Weighted cluster bounds for the pair-hopping model on a chain with triangles and three sites per cell at n = 1

Spin-½ electrons move on an infinite one-dimensional lattice with sites A, B and C in each cell. Each cell's bonds, with the far end's cell offset in brackets, are of four types:
  α: A–B, A–C
  β: B–C
  γ: B–B(1), C–C(1)
  δ: B–C(1)
Coordination numbers are 2 for A, and 5 for B and C.

  H = Σ_bonds [−t T_ij − W P_ij] + Σ_sites U d_i,

with T_ij = Σ_σ (c†_iσ c_jσ + h.c.), n_i = n_i↑ + n_i↓, d_i = n_i↑ n_i↓ and P_ij = c†_i↑ c†_i↓ c_j↓ c_j↑ + h.c. Here t = 1, W = −2 and U = 4. There is n = 1 electron per site, and e is the ground-state energy per site. How well do clusters of 2 to 8 sites bound e from below?

Bounds are rounded outwards (lower ones down, upper ones up), and levels are rounded down unless marked “about”. Unless stated otherwise, gaps and percentages come from the printed numbers.

Single bonds. Sharing each site's terms equally among its bonds writes H − μ Σ n_i, with μ = 2, as a sum of two-site operators h.
  α, 2 per cell (1 = A, 2 = B): h = −T_12 + 2 P_12 + 2 d_1 + 0.8 d_2 − n_1 − 0.4 n_2. With N = 0 to 4 electrons the lowest levels are 0, −0.7 − 0.1√109 ≥ −1.7441, 0.3 − 0.1√689 ≥ −2.3249, −0.7 − 0.1√109 ≥ −1.7441 and 0.
  β, 1 per cell (1 = B, 2 = C): h = −T_12 + 2 P_12 + 0.8(d_1 + d_2) − 0.4(n_1 + n_2). The levels are 0, −1.4, −2, −1.4 and 0.
  γ, 2 per cell (1 = B, 2 = B): the same h as β.
  δ, 1 per cell (1 = B, 2 = C): the same h as β.
A cell has ⟨Σ n_i⟩ = 3, so e ≥ [2 × (−2.3249) − 2 + 2 × (−2) − 2 + 2 × 3]/3 = −2.2166.

Upper bounds come from trial states. Uncorrelated sites, filled at random so as to minimize just the on-site terms, have energy 0. A Hartree–Fock state in a doubled cell (local spins up to 0.44, hardly any net spin) gives e ≤ −0.5383. Matrix-product states of bond dimension 16, 40 and 100 give e ≤ −0.6310, −0.6581 and −0.6655. A gap is the distance from a lower bound to −0.6655, relative to the energy 0.6655 gained over the uncorrelated sites.

Anderson's clusters. Averaging a ground state over the lattice's symmetries keeps its energy and gives equivalent terms equal means. The equivalent sites are B ~ C. So if a cluster operator h has the same total coefficient, for each type of term, as one cell of H − μ Σ n_i, then 3e − 3μ = ⟨h⟩, which is at least the lowest level λ of h over all sectors of particle number and Sᶻ. Each bound has its own best μ, and a cluster's means refer to a mixture of the lowest states of h with the right density. Several clusters (I, II, …) may share h, and then their λ add. In equal sharing, each of them counts once for every symmetric copy that it has per cell. The table gives the lower bound on e when each total is shared equally, and when the shares are optimized. Sites are named by position, so B1 is site B of cell 1.
row | sites | shape | bonds | largest sector | equal weights | optimized | gap | seconds
(a) | B0 C0 C1; A0 B0 C0 | triangle; triangle | 1β 1γ 1δ; 2α 1β | 9 | −1.2826 | −1.2306 | 85% | 0.1
(b) | A0 B0 C0 C1 | two triangles | 2α 1β 1γ 1δ | 36 | −1.1536 | −1.0658 | 60% | 0.1
(c) | B0 A1 B1 C1 C2 | three triangles | 2α 1β 2γ 2δ | 100 | −0.9458 | −0.9032 | 36% | 0.1
(d) | A0 B0 C0 A1 B1 C1 | four triangles | 4α 2β 2γ 1δ | 400 | −0.9256 | −0.9065 | 36% | 0.3
(e) | B0 C0 A1 B1 C1 C2 | four triangles | 2α 2β 3γ 2δ | 400 | −0.8947 | −0.7965 | 20% | 1
(f) | A0 B0 C0 A1 B1 C1 C2 | five triangles | 4α 2β 3γ 2δ | 1225 | −0.8266 | −0.7816 | 17% | 3
(g) | B0 C0 A1 B1 C1 B2 C2 | five triangles | 2α 3β 4γ 2δ | 1225 | −0.9017 | −0.7685 | 15% | 2
(h) | B0 A1 B1 C1 A2 B2 C2 C3 | six triangles | 4α 2β 4γ 3δ | 4900 | −0.8047 | −0.7502 | 13% | 10
With equal weights (g) loses to some smaller cluster. Optimized, (e) with 6 sites beats every equal-weight row.

Number the sites as listed, from 1. Row (a) has bonds β 12, γ 23, δ 13 in I and α 12 13, β 23 in II. Its optimized weights, at μ = 2.93, round to
  h on I = −0.56 T_12 − 2 T_23 − T_13 + 1.55 P_12 + 4 P_23 + 2 P_13 + 0.89 d_1 + 3.73 d_2 + 1.68 d_3 − 0.53 n_1 − 2.28 n_2 − 1.59 n_3.
  h on II = −2(T_12 + T_13)/2 − 0.44 T_23 + 4(P_12 + P_13)/2 + 0.45 P_23 + 4 d_1 + 1.7(d_2 + d_3)/2 − 2.93 n_1 − 1.46(n_2 + n_3)/2.
With 0, 1, 2, … electrons the lowest levels are about 0.00, −4.27, −6.768, −6.775, −6.775, −5.39, −2.50 on I; 0.00, −3.72, −5.65, −5.716, −5.674, −5.03, −3.08 on II. The proved minima give e ≥ [−6.7752 − 5.7161 + 2.93 × 3]/3 ≥ −1.2338. A separate certificate, not shown, has less rounded coefficients, and its own minima over all particle numbers give −1.2306.

Row (b) has bonds α 12 13, β 23, γ 34, δ 24. Its optimized weights, at μ = 1.86, round to
  h = −0.62 T_12 − 1.38 T_13 − T_23 − 2 T_34 − T_24 + 1.18 P_12 + 2.82 P_13 + 2 P_23 + 4 P_34 + 2 P_24 + 4 d_1 + 1.24 d_2 + 2.83 d_3 + 3.93 d_4 − 1.86 n_1 − 0.86 n_2 − 1.6 n_3 − 1.26 n_4.
The levels are about 0.00, −4.60, −7.93, −8.781, −8.777, −8.16, −6.71, −3.58, 0.84. The proved minimum gives e ≥ [−8.7811 + 1.86 × 3]/3 ≥ −1.0671. A separate certificate with less rounded coefficients gives −1.0658.

Row (c) has bonds α 23 24, β 34, γ 13 45, δ 14 35. Its optimized weights, at μ = 1.97, round to
  h = −2(T_23 + T_24)/2 − T_34 − 2(T_13 + T_45)/2 − (T_14 + T_35)/2 + 4(P_23 + P_24)/2 + 2 P_34 + 4(P_13 + P_45)/2 + 2(P_14 + P_35)/2 + 4 d_2 + 2.51(d_1 + d_5)/2 + 5.49(d_3 + d_4)/2 − 1.97 n_2 − 0.65(n_1 + n_5)/2 − 3.29(n_3 + n_4)/2.
The levels are about 0.00, −4.15, −7.29, −8.16, −8.617, −8.619, −8.28, −7.15, −5.39, −2.89, 0.18. The proved minimum gives e ≥ [−8.6195 + 1.97 × 3]/3 ≥ −0.9032.

Row (g) has bonds α 34 35, β 12 45 67, γ 14 25 46 57, δ 15 47. In its certificate, at μ = 2.14, h is the sum over rows of the coefficient times the average of the operators.
operators | equal share | mean at equal shares (uncertified) | optimized coefficient, rounded
T_ij on β bonds, total −1:
  T_12, T_67 | 2/3 | 1.01 | −0.18
  T_45 | 1/3 | 0.47 | −0.82
T_ij on γ bonds, total −2:
  T_14, T_57 | 1/2 | 0.49 | −1.34
  T_25, T_46 | 1/2 | 0.76 | −0.66
d_i on B and C, total 8:
  d_1, d_7 | 1/3 | 0.14 | 1.43
  d_2, d_6 | 1/3 | 0.12 | 0.48
  d_4, d_5 | 1/3 | 0.18 | 6.09
P_ij on β bonds, total 2:
  P_12, P_67 | 2/3 | 0.06 | 0.54
  P_45 | 1/3 | 0.001 | 1.46
P_ij on γ bonds, total 4:
  P_14, P_57 | 1/2 | −0.04 | 2.34
  P_25, P_46 | 1/2 | 0.005 | 1.66
n_i on B and C, total −4.28:
  n_1, n_7 | 1/3 | 0.99 | −0.61
  n_2, n_6 | 1/3 | 1.02 | −0.12
  n_4, n_5 | 1/3 | 0.92 | −3.55
The terms that leave no choice add −2(T_34 + T_35)/2 − (T_15 + T_47)/2 + 4 d_3 + 4(P_34 + P_35)/2 + 2(P_15 + P_47)/2 − 2.14 n_3.
The levels are about 0.00, −4.04, −7.08, −7.95, −8.41, −8.62, −8.726, −8.726, −8.689, −8.52, −8.28, −7.47, −5.96, −3.76, −0.84. The proved minimum gives e ≥ [−8.7258 + 2.14 × 3]/3 = −0.7686. A separate certificate with less rounded coefficients gives −0.7685. Equal weights let ⟨T_12⟩ exceed ⟨T_45⟩ by 0.54, and the optimum brings both to about 0.68.

Reweighting (g) gains 0.1332, or 56% of its gap at equal weights. By the unrounded bounds of separate runs, reweighting only T_ij gives 23% of that gain, only P_ij gives 8%, only d_i gives 2% and only n_i gives 2%. Reweighting all but T_ij gives 46%, all but P_ij gives 91%, all but d_i gives 38% and all but n_i gives 27%.

The gap 0.1030 of (g) splits among the terms of H by the difference of their uncertified means:
term | coefficient per site | mean in the bound | in the best trial state | part of the gap
T_ij on α bonds | −2/3 | 0.689 | 0.699 | −0.007
T_ij on β bonds | −1/3 | 0.676 | 0.448 | 0.076
T_ij on γ bonds | −2/3 | 0.764 | 0.666 | 0.065
T_ij on δ bonds | −1/3 | 0.447 | 0.468 | −0.007
d_i on A | 4/3 | 0.112 | 0.084 | −0.037
d_i on B and C | 8/3 | 0.154 | 0.148 | −0.016
P_ij on α bonds | 4/3 | 0.015 | 0.029 | 0.019
P_ij on β bonds | 2/3 | 0.012 | −0.019 | −0.021
P_ij on γ bonds | 4/3 | 0.004 | 0.013 | 0.012
P_ij on δ bonds | 2/3 | −0.030 | −0.001 | 0.019

Result: −0.7502 ≤ e ≤ −0.6655, a gap of 13%. The lower bound comes from row (h), by a separate certificate that is not shown. The best mean-field energy found, −0.5383, is too high by 0.1272 to 0.2119.